Inner projections for two anyons with statistics parameter 2/3 in a trap, with dipolar repulsion

Two anyons in a plane gain the phase exp(iπα), α = 2/3, on exchange, and their wavefunction vanishes at contact. They have H = ½(p₁² + p₂² + r₁² + r₂²) + V in oscillator units, with V = 8/r³ at distance r. E is the lowest level with relative angular momentum α and an unexcited centre of mass.

Bounds are rounded outwards (lower ones down, upper ones up). Gaps come from the printed numbers.

Write the state as f(r) times the free r^(2/3) exp(−r²/4). On f, H = 8/3 + K + V, and means ⟨…⟩ have the weight r^(7/3) exp(−r²/2). Here Krᵏ = k rᵏ − k(k + 4/3) rᵏ⁻², so Kr = −(7/3)/r + r and Kr² = −20/3 + 2r². Its levels are 0, 2, 4, … ⟨Krᵏ⟩ = 0 and ⟨r⟩ = μ = √2 Γ(13/6)/Γ(5/3) ≈ 1.695560 give ⟨r⁻¹⟩ = (3/7)μ, ⟨r²⟩ = 10/3, ⟨r³⟩ = (13/3)μ, ⟨r⁴⟩ = 160/9, ⟨r⁵⟩ = (247/9)μ, ⟨r⁶⟩ = 3520/27 and ⟨r⁷⟩ = (6175/27)μ.

Schwarz's inequality gives V ≥ |g⟩⟨g|/⟨g²/V⟩ for any g. Choosing g = (K − ε)f makes this weaker repulsion solvable: it lifts as many of K's levels above ε as the quadratic form G = ⟨fg⟩ + ⟨g²/V⟩ has negative directions. Try f = 1, with Kf = 0 and 1/V = r³/8:
⟨r³f²⟩ = ⟨r³⟩ = (13/3)μ.
So G ≈ 0.91843ε² − ε, negative from 0 to 1.089. Hence E − 8/3 ≥ 1.088.

At ε = 1.488, one level must be lifted:
f = 1 − 1.4r − 0.7r²
g ≈ 3.26667/r + 3.17867 + 0.6832r − 0.3584r² (used unrounded)
⟨fg⟩ ≈ ⟨3.266667/r − 1.394667 − 6.0536r − 3.539947r² + 0.02352r³ + 0.25088r⁴⟩ ≈ −16.4520
⟨g²/V⟩ ≈ ⟨1.333889r + 2.595911r² + 1.820937r³ + 0.2502229r⁴ − 0.2264633r⁵ − 0.06121472r⁶ + 0.01605632r⁷⟩ ≈ 16.4499.
G ≈ −0.0021 < 0, so E − 8/3 ≥ 1.488. Bazley's projection on 1, 2, 4, 8 and 16 of K's eigenfunctions gives 1.088, 1.463, 1.4995, 1.50026 and 1.50081.

Building f from the first n of 1, r, r², …, with Rayleigh–Ritz in the same, encloses E − 8/3. Gaps are relative to V's shift of this level, about 1.50.
n | lower | upper | gap | time
2 | 1.40 | 1.90 | 33% | 9 ms
3 | 1.488 | 1.510 | 1.5% | 9 ms
4 | 1.4990 | 1.5020 | 0.20% | 10 ms
6 | 1.50113 | 1.50170 | 0.038% | 20 ms
8 | 1.50115 | 1.50128 | 0.0087% | 30 ms
12 | 1.5012062 | 1.5012101 | 0.00026% | 60 ms
16 | 1.50120807 | 1.50120856 | 3.3×10⁻⁵% | 0.098 s
24 | 1.5012082176 | 1.5012082241 | 4.3×10⁻⁷% | 0.24 s
So 4.1678748842 ≤ E ≤ 4.1678748908.